A moment hierarchy for spins 7/2 on a triakis icosahedron

All 32 sites have spin s = 7/2. H = Σ J Sᵢ·Sⱼ over 90 bonds:
J = 1 on the path 1–2–…–13, the path 14–15–…–18, 1–8, 1–29, 2–4, 2–5, 2–6, 2–7, 2–8, 2–26, 2–28, 2–29, 3–26, 4–6, 4–12, 4–13, 4–20, 4–21, 4–26, 4–27, 6–8, 6–9, 6–10, 6–11, 6–12, 6–13, 8–10, 8–14, 8–15, 8–29, 8–30, 10–12, 10–14, 10–15, 10–16, 10–17, 10–18, 12–17, 12–18, 12–19, 12–20, 12–21, 15–17, 15–22, 15–23, 15–29, 15–30, 15–31, 17–19, 17–20, 17–22, 17–23, 17–24, 19–20, 20–21, 20–23, 20–24, 20–25, 20–26, 20–27, 22–23, 23–24, 23–25, 23–26, 23–29, 23–31, 23–32, 25–26, 26–27, 26–28, 26–29, 26–32, 28–29, 29–30, 29–31, 29–32
It has 7.9×10²⁸ states and 120 site symmetries. Enclose its ground-state energy E₀.

Bounds are rounded outwards (lower ones down, upper ones up). Gaps and percentages come from the printed bounds.

Luttinger–Tisza. As a matrix, J + diag(μ) ⪰ 0 for μ = 2 on {1,3,5,7,9,11,13,14,16,18,19,21,22,24,25,27,28,30,31,32} and 2.5 on {2,4,6,8,10,12,15,17,20,23,26,29}. Then H + ½Σ μSᵢ² is a sum of squares, and E₀ ≥ −½Σ μ s(s+1) = −½(20×2×15.75 + 12×2.5×15.75) ≥ −551.25. With s² instead, unentangled states have ⟨H⟩ ≥ −428.75.

Or split H into solvable pieces and their symmetry images, and add up the minima. S(A) sums the spins on the sites A:
  0.25 S(1,2,8)² ≥ 0.25×(1/2)×(3/2) = 0.1875 [60 images]
Pairs in several pieces get their full J: 2×0.5 = 1 on 1–2, 2–4 (and pairs equivalent by symmetry). Subtract the squares' s(s+1) terms, 45×15.75 = 708.75. So E₀ ≥ 60×0.1875 − 708.75 = −697.5.

Matrix-product states of spin 31 keeping 10, 30, 100 and 300 multiplets (360 s) certify E₀ ≤ −441.49, −456.80, −465.40 and −470.01. From below, minimize ⟨H⟩ over moments that obey ⟨O†O⟩ ≥ 0 for O in a growing span of operators, and two commutator conditions that any ground state meets. Quadratics are Sᵢ·Sⱼ, Sᵢ×Sⱼ and the symmetric traceless tensors SᵢᵃSⱼᵇ (also with i = j). Gaps are relative to the best trial energy, −470.01:
  the identity and the 32 spins, which is Luttinger–Tisza with the best μ (12 moments, <0.1 s): E₀ ≥ −551.25, gap 17%
  + quadratics on the 90 bonds (171 moments, 0.3 s): E₀ ≥ −494.95, gap 5.3%
  + quadratics on 330 pairs within distance 2 (1026 moments, 5 s): E₀ ≥ −491.03, gap 4.5%
  + quadratics on all 496 pairs (1221 moments, 13 s): E₀ ≥ −490.81, gap 4.4%
  + ⟨[H, Sᵢ·Sⱼ×Sₖ]⟩ = 0 (1221 moments, 11 s): E₀ ≥ −490.67, gap 4.4%
  + ⟨[O†, [H, O]]⟩ ≥ 0 (1221 moments, 31 s): E₀ ≥ −489.61, gap 4.2%
So −15.301 ≤ E₀/32 ≤ −14.687. Entanglement gains at least −428.75 + 470.01 = 41.26, and the enclosure's width, 19.6, is 48% of that.

The quadratics gain 60.44 in reaching −490.81. That bound falls to −505.95 (25% of the gain lost) without Sᵢ·Sⱼ, falls to −550.63 (99% of the gain lost) without Sᵢ×Sⱼ and barely changes without the tensors.

Uncertified mean ⟨Sᵢ·Sⱼ⟩ in the last relaxation (trial state in brackets), for 400 of the 496 pairs:
  distance 1: −9.27 (−9.25) on 60 pairs like 1–2, 2.23 (2.83) on 30 pairs like 2–4
  distance 2: 6.74 (7.85) on 60 pairs like 1–3, −2.56 (−3.93) on 60 pairs like 1–4, −2.64 (−4.08) on 60 pairs like 1–6, 9.53 (10.02) on 30 pairs like 1–7, 1.55 (2.85) on 30 pairs like 2–10
  distance 3: 4.04 (5.53) on 60 pairs like 1–11
  distance 4: 4.43 (5.04) on 10 pairs like 1–19
The pieces' gap of 48% arises as the trial state's unrounded correlations give 0.25 S(1,2,8)² ≈ 4.0 against 0.1875.

With ⟨H⟩ at most the trial energy, quadratics and commutators certify that in any ground state ⟨Sᵢ·Sⱼ⟩, averaged over the 30 pairs like 2–4, is in [−1.7, 6.15], which leaves its sign open. Likewise S(S+1) ≤ 2089.5, so the total spin is at most 45.